Weighted cluster bounds for the ionic Hubbard model on the square lattice of staggered dimers at n = 1

Spin-½ electrons move on an infinite two-dimensional lattice with sites A and B in each cell. Each cell's bonds, with the far end's cell offset in brackets, are of three types:
  α (dimers): A–B, with t = 1
  β (between dimers): B–A(1,0), B–A(0,1), with t = 0.8
  γ (between dimers): B–A(1,1), with t = 0.8
Each site has four bonds.

  H = −Σ_bonds t T_ij + Σ_sites [(U/2) q_i² + ε q_i],

with T_ij = Σ_σ (c†_iσ c_jσ + h.c.) and q_i = n_i − 1. Here U = 16; ε = 1 on A; ε = −1 on B. There is n = 1 electron per site, and e is the ground-state energy per site. How well do clusters of 2 to 8 sites, and stars, bound e from below?

Bounds are rounded outwards (lower ones down, upper ones up), and levels are rounded down unless marked “about”. Unless stated otherwise, gaps and percentages come from the printed numbers.

Single bonds. Sharing each site's terms equally among its bonds writes H as a sum of two-site operators h.
  α, 1 per cell (1 = A, 2 = B): h = −T_12 + 2(q_1² + q_2²) + 0.25 q_1 − 0.25 q_2. With N = 0 to 4 electrons the lowest levels are 4, 2 − 0.25√17 ≥ 0.9692, −0.8361, 2 − 0.25√17 ≥ 0.9692 and 4.
  β, 2 per cell (1 = B, 2 = A): h = −0.8 T_12 + 2(q_1² + q_2²) − 0.25 q_1 + 0.25 q_2. The levels are 4, 2 − 0.05√281 ≥ 1.1618, −0.5674, 2 − 0.05√281 ≥ 1.1618 and 4.
  γ, 1 per cell (1 = B, 2 = A): the same h as β.
The minima add, so e ≥ [−0.8361 + 2 × (−0.5674) − 0.5674]/2 ≥ −1.2692.

Stars. Give each site its own terms and half of each of its bonds. Its neighbours then enter through a single orbital 2, with hopping ½√(Σt²).
  A: Σt² = 1² + 3 × 0.8², so h = −√0.73 T_12 + 8 q_1² + q_1, with lowest levels 7, 3.5 − 0.1√1298 ≥ −0.1028, −0.3546, 4.5 − 0.1√2098 ≥ −0.0804 and 9 for N = 0 to 4.
  B: Σt² = 1² + 3 × 0.8², so h = −√0.73 T_12 + 8 q_1² − q_1, with lowest levels 9, 4.5 − 0.1√2098 ≥ −0.0804, −0.3546, 3.5 − 0.1√1298 ≥ −0.1028 and 7 for N = 0 to 4.
So e ≥ [−0.3546 − 0.3546]/2 = −0.3546.

Upper bounds come from trial states. Uncorrelated sites, filled at random so as to minimize just the on-site terms, have energy 0. A Hartree–Fock state (local spins up to 0.49, hardly any net spin) gives e ≤ −0.1825. Separate strips holding 7/8 of the bonds, in matrix-product states of bond dimension 120, give e ≤ −0.1946. A gap is the distance from a lower bound to −0.1946, relative to the energy 0.1946 gained over the uncorrelated sites.

Anderson's clusters. Averaging a ground state over the lattice's symmetries keeps its energy and gives equivalent terms equal means. So if a cluster operator h has the same total coefficient, for each type of term, as one cell of H − μ Σ q_i, then 2e = ⟨h⟩, which is at least the lowest level λ of h over all sectors of particle number and Sᶻ. Each bound has its own best μ, and a cluster's means refer to a mixture of the lowest states of h with the right density. Several clusters (I, II, …) may share h, and then their λ add. In equal sharing, each of them counts once for every symmetric copy that it has per cell. The table gives the lower bound on e when each total is shared equally, and when the shares are optimized. Sites are named by position, so B10 is site B of cell (1,0).
row | sites | shape | bonds | largest sector | equal weights | optimized | gap | seconds
(a) | A00 B00 A01; A00 B00 A11 | path; path | 1α 1β; 1α 1γ | 9 | −0.8931 | −0.7539 | 287% | 0.2
(b) | B00 A01 B01 A11 | 4-ring | 1α 2β 1γ | 36 | −0.5066 | −0.5031 | 159% | <0.1
(c) | A00 B00 A01 A11 | star | 1α 1β 1γ | 36 | −0.5593 | −0.4978 | 156% | <0.1
(d) | A00 B00 A01 B01 A11 | 4-ring, one dangling site | 2α 2β 1γ | 100 | −0.4760 | −0.4082 | 110% | 0.2
(e) | A00 B00 A01 A10 A11 | star | 1α 2β 1γ | 100 | −0.3750 | −0.3696 | 90% | <0.1
(f) | B00 A01 B01 A10 B10 A11 | two 4-rings | 2α 4β 1γ | 400 | −0.4686 | −0.4493 | 131% | 0.2
(g) | A00 B00 A01 B01 A10 A11 | 4-ring, two dangling sites | 2α 3β 1γ | 400 | −0.4158 | −0.3220 | 65% | 0.7
(h) | A00 B00 A01 B01 A10 B10 A11 | two 4-rings, one dangling site | 3α 4β 1γ | 1225 | −0.4343 | −0.3022 | 55% | 2
(i) | B00 A01 B01 A02 B02 A11 B11 A12 | three 4-rings | 3α 5β 2γ | 4900 | −0.3745 | −0.2818 | 45% | 27
(j) | A00 B00 A01 B01 A10 B10 A11 B11 | two 4-rings, two dangling sites | 4α 4β 1γ | 4900 | −0.4631 | −0.2618 | 35% | 10
With equal weights (f), (g), (h) and (j) each lose to some smaller cluster. Optimized, (e) with 5 sites beats every equal-weight row. At equal size, optimized (c) beats (b), (e) beats (d), (g) beats (f) and (j) beats (i) despite having fewer bonds.

Number the sites as listed, from 1. Row (a) has bonds α 12, β 23 in I and α 12, γ 23 in II. Its optimized weights, at μ = −0.4, round to
  h on I = −0.67 T_12 − 1.6 T_23 − 0.03 q_1² + 5.36 q_3² + 5.33 q_2² + 0.93 q_3 − 0.4 q_2.
  h on II = −0.33 T_12 − 0.8 T_23 − 0.01 q_1² + 2.68 q_3² + 2.67 q_2² + 0.47 q_3 − 0.2 q_2.
With 0, 1, 2, … electrons the lowest levels are about 10.13, 3.28, −1.013, −1.007, −1.012, 3.82, 11.19 on I; 5.07, 1.64, −0.500, −0.501, −0.500, 1.92, 5.61 on II. The proved minima give e ≥ [−1.0128 − 0.5009]/2 ≥ −0.7569. A separate certificate, not shown, has less rounded coefficients, and its own minima over all particle numbers give −0.7539.

Row (e) has bonds α 12, β 23 24, γ 25. Its optimized weights, at μ = −1.67, round to
  h = −T_12 − 1.6(T_23 + T_24)/2 − 0.8 T_25 + 3.46 q_1² + 3.03(q_3² + q_4²)/2 + 1.51 q_5² + 8 q_2² + 0.69 q_1 + 1.33(q_3 + q_4)/2 + 0.65 q_5 + 0.67 q_2.
The levels are about 12.66, 4.86, 1.86, 0.72, −0.03, −0.739, 1.29, 3.36, 5.83, 10.19, 19.34. The proved minimum gives e ≥ −0.7392/2 = −0.3696.

Row (g) has bonds α 12 34, β 23 25 46, γ 26. Its optimized weights, at μ = −0.91, round to
  h = −0.69 T_12 − 0.31 T_34 − 0.85 T_23 − 0.55 T_25 − 0.2 T_46 − 0.8 T_26 + 0.83 q_1² + 4.14 q_3² + 0.32 q_5² + 2.71 q_6² + 7.99 q_2² + 0.01 q_4² + 0.44 q_1 + 0.65 q_3 + 0.27 q_5 + 0.55 q_6 − 0.16 q_2 + 0.07 q_4.
The levels are about 14.18, 5.69, 2.03, −0.14, −0.58, −0.650, −0.644, −0.50, 0.12, 1.42, 4.66, 9.55, 17.82. The proved minimum gives e ≥ −0.6503/2 ≥ −0.3252. A separate certificate with less rounded coefficients gives −0.3220.

Row (h) has bonds α 12 34 56, β 23 25 47 67, γ 27. In its certificate, at μ = −0.74, h is the sum over rows of the coefficient times the average of the operators.
operators | equal share | mean at equal shares (uncertified) | optimized coefficient, rounded
T_ij on α bonds, total −1:
  T_12 | 1/3 | 0.22 | −0.67
  T_34, T_56 | 2/3 | 0.45 | −0.33
T_ij on β bonds, total −1.6:
  T_23, T_25 | 1/2 | 0.28 | −1.23
  T_47, T_67 | 1/2 | 0.27 | −0.37
q_i² on A, total 8:
  q_1² | 1/4 | 0.01 | 0.59
  q_3², q_5² | 1/2 | 0.03 | 4.06
  q_7² | 1/4 | 0.10 | 3.35
q_i² on B, total 8:
  q_2² | 1/3 | 0.10 | 7.93
  q_4², q_6² | 2/3 | 0.03 | 0.07
q_i on A, total 1.74:
  q_1 | 1/4 | −0.0006 | 0.3
  q_3, q_5 | 1/2 | −0.002 | 0.81
  q_7 | 1/4 | −0.01 | 0.63
q_i on B, total −0.26:
  q_2 | 1/3 | 0.005 | −0.38
  q_4, q_6 | 2/3 | 0.001 | 0.12
The terms that leave no choice add −0.8 T_27.
The levels are about 14.52, 5.94, 3.02, 1.31, −0.25, −0.585, −0.606, −0.604, −0.48, −0.33, 0.60, 2.95, 5.47, 9.56, 17.48. The proved minimum gives e ≥ −0.6056/2 = −0.3028. A separate certificate with less rounded coefficients gives −0.3022. Equal weights let ⟨T_34⟩ exceed ⟨T_12⟩ by 0.23, and the optimum brings both to about 0.47.

Reweighting (h) gains 0.1321, or 55% of its gap at equal weights. By the unrounded bounds of separate runs, reweighting only q_i² gives 65% of that gain, only T_ij gives 4% and only q_i gives under 1%. Reweighting all but q_i² gives 4%, all but T_ij gives 67% and all but q_i gives over 99%.

The gap 0.1076 of (h) splits among the terms of H by the difference of their uncertified means:
term | coefficient per site | mean in the bound | in the best trial state | part of the gap
T_ij on α bonds | −0.5 | 0.4683 | 0.3494 | 0.0595
T_ij on β bonds | −0.8 | 0.2814 | 0.1584 | 0.0984
T_ij on γ bonds | −0.4 | 0.3619 | 0.1934 | 0.0674
q_i² on A | 4 | 0.0302 | 0.0237 | −0.0260
q_i² on B | 4 | 0.0471 | 0.0237 | −0.0936
q_i on A | 0.5 | −0.0072 | −0.0055 | 0.0009
q_i on B | −0.5 | 0.0072 | 0.0055 | 0.0009
These approximate parts add up to 0.1075.

Result: −0.2618 ≤ e ≤ −0.1946, a gap of 35%. The lower bound comes from row (j), by a separate certificate that is not shown. The best mean-field energy found, −0.1825, is too high by 0.0121 to 0.0793.